A local average in the Ising antiferromagnet in a field on the NbO net with two types of bond

The infinite NbO net has sites A, B and C in each cell (x,y,z). With a bare letter meaning cell 0, the bonds of type 1 are the translates of A–B, A–B(−1,−1,0), A–C and A–C(−1,0,−1); those of type 2 are the translates of B–C(0,1,0) and B–C(0,0,−1). Each site has a spin + or −, and δᵢⱼ is 1 for equal spins and 0 otherwise, while uᵢ is 1 for + and 0 for −. The Boltzmann weight has a factor (2/3)^δᵢⱼ for each bond of type 1, (3/4)^δᵢⱼ for each bond of type 2 and 4^uᵢ for each site. Up to a shift of the energy's zero, that is H = −ΣJσᵢσⱼ − hΣσᵢ with βJ₁ = −0.203, βJ₂ = −0.144 and βh = 0.693. Bound ⟨uᵢ⟩ on site A, averaged over the lattice's symmetries, in any periodic Gibbs state.

Bounds are rounded outwards (lower ones down, upper ones up), and the gaps between them come from the printed numbers.

Averaging over lattice symmetries keeps a state Gibbs. In a Gibbs state any finite set of free sites has Boltzmann probabilities given its boundary (the Dobrushin–Lanford–Ruelle equations), but the boundary's distribution is unknown. So any quantity's average lies between its least and greatest conditional mean, and terms that average to zero by symmetry may be added to it first. The tables give these conditional means, with one boundary state for each distinct row of means, and in each ⟨X⟩ is the wanted average.

Let site 0 = A be free, with the boundary 1 = B, 2 = B(−1,−1,0), 3 = C, 4 = C(−1,0,−1). Take X = u₀.
boundary | odds +:− | X
++++ | 64:81 | 64/145
+++− | 16:9 | 16/25
++−− | 4:1 | 4/5
+−−− | 9:1 | 9/10
−−−− | 81:4 | 81/85
X is least at ++++, so ⟨X⟩ ≥ 64/145. X is greatest at −−−−, so ⟨X⟩ ≤ 81/85.

Let sites 0 = B(−1,−1,0) and 1 = A be free, with the boundary 2 = A(−1,−1,0), 3 = C(−1,0,0), 4 = C(−1,−1,−1), 5 = B, 6 = C, 7 = C(−1,0,−1). Take X = u₁, Y = δ₀₁, V = (δ₀₂ + δ₁₅ + δ₁₆ + δ₁₇)/4 and W = δ₀₂. By symmetry ⟨Y⟩ = ⟨V⟩ and ⟨Y⟩ = ⟨W⟩.
boundary | odds ++:+−:−+:−− | X | Y | V | W | X − (5/6)(Y − V) + (1/4)(Y − W) | X − (11/12)(Y − V) + (9/19)(Y − W)
++++++ | 64:81:64:36 | 128/245 | 20/49 | 529/980 | 29/49 | 0.586 | 0.556
+++++− | 16:9:16:4 | 32/45 | 4/9 | 17/30 | 5/9 | 0.785 | 0.771
++++−− | 36:9:36:4 | 72/85 | 8/17 | 143/340 | 9/17 | 0.791 | 0.7734
+++−−− | 81:9:81:4 | 162/175 | 17/35 | 129/700 | 18/35 | 0.667 | 0.636
++−+++ | 256:324:144:81 | 80/161 | 337/805 | 89/161 | 116/161 | 0.533 | 0.477
++−++− | 64:36:36:9 | 20/29 | 73/145 | 69/116 | 20/29 | 0.719 | 0.685
++−+−− | 16:4:9:1 | 5/6 | 17/30 | 11/24 | 2/3 | 0.718 | 0.687
++−−−− | 144:16:81:4 | 45/49 | 148/245 | 11/49 | 32/49 | 0.590 | 0.547
+−−+++ | 4096:5184:1296:729 | 0.477 | 0.427 | 0.563 | 0.821 | 0.492 | 0.415
+−−++− | 1024:576:324:81 | 0.672 | 221/401 | 0.618 | 320/401 | 0.666 | 0.616
+−−+−− | 256:64:81:9 | 337/410 | 53/82 | 0.490 | 32/41 | 0.658 | 0.615
+−−−−− | 2304:256:729:36 | 0.9122 | 468/665 | 0.2583 | 512/665 | 0.524 | 0.473
−+++++ | 576:729:256:144 | 0.488 | 144/341 | 0.425 | 80/341 | 0.537 | 0.579
−++++− | 144:81:64:16 | 208/305 | 32/61 | 0.486 | 16/61 | 0.715 | 0.771
−+++−− | 324:81:144:16 | 468/565 | 68/113 | 0.364 | 32/113 | 0.710 | 0.761
−++−−− | 729:81:324:16 | 0.9157 | 149/230 | 0.1372 | 34/115 | 0.578 | 0.614
−+−+++ | 64:81:16:9 | 8/17 | 73/170 | 53/136 | 5/34 | 0.508 | 0.568
−+−++− | 16:9:4:1 | 2/3 | 17/30 | 11/24 | 1/6 | 0.676 | 0.757
−+−+−− | 36:9:9:1 | 9/11 | 37/55 | 15/44 | 2/11 | 0.664 | 0.747
−+−−−− | 324:36:81:4 | 81/89 | 328/445 | 41/356 | 17/89 | 0.528 | 0.599
−−−+++ | 1024:1296:144:81 | 0.45894 | 221/509 | 0.36631 | 45/509 | 0.4888 | 0.561
−−−++− | 256:144:36:9 | 292/445 | 53/89 | 391/890 | 9/89 | 0.650 | 0.747
−−−+−− | 64:16:9:1 | 73/90 | 13/18 | 13/40 | 1/9 | 0.633 | 0.736
−−−−−− | 576:64:81:4 | 657/725 | 4/5 | 0.0997 | 17/145 | 0.493 | 0.588
X − (5/6)(Y − V) + (1/4)(Y − W) is least at −−−+++, so ⟨X⟩ ≥ 0.4888. X − (11/12)(Y − V) + (9/19)(Y − W) is greatest at ++++−−, so ⟨X⟩ ≤ 0.7734.

Using every such identity gives a linear program for the boundary states' probabilities. Each row below adds one set of free sites, which replaces any that it contains. Gaps are relative to |⟨uᵢ⟩ − 1/2|, the distance from random states, which is 0.159 at the last row's midpoint.
region added | unknowns | ⟨uᵢ⟩ ≥ | ⟨uᵢ⟩ ≤ | gap | time
each single site | 15 | 0.622 | 0.674 | 33% | 0.02 s
B(−1,−1,0), A | 36 | 0.651 | 0.668 | 11% | 0.02 s
C(0,0,−1), B | 57 | 0.652 | 0.665 | 8.2% | 0.03 s
A, B, A(1,1,0) | 93 | 0.6549 | 0.6626 | 4.8% | 0.04 s
B(−1,−1,0), A, B | 165 | 0.6555 | 0.6620 | 4.1% | 0.09 s
B(−1,−1,0), A, B, A(1,1,0) | 421 | 0.6559 | 0.6617 | 3.6% | 0.3 s
B(−1,−1,−1), C(−1,−1,−1), C(−1,0,−1), B(−1,−1,0), A | 1,456 | 0.6578 | 0.6604 | 1.6% | 7 s
C(−1,0,−1), B(−1,0,0), A, B, A(0,1,0), C(0,1,0) | 1,472 | 0.6578 | 0.6604 | 1.6% | 5 s

In row 6, the range is [0.4850, 0.8836] from one region and its own symmetries alone, [0.6375, 0.6742] with identities between single sites and [0.6559, 0.6618] with those between pairs. Using translations as the only lattice symmetry gives [0.6454, 0.6653]. With the weight (2/3)^(δᵢⱼ) changed to w^(δᵢⱼ), row 6 gives [0.2613, 0.4733] at w = 1/3, [0.5305, 0.5533] at w = 1/2, [0.7248, 0.7270] at w = 4/5 and [0.7562, 0.7571] at w = 7/8.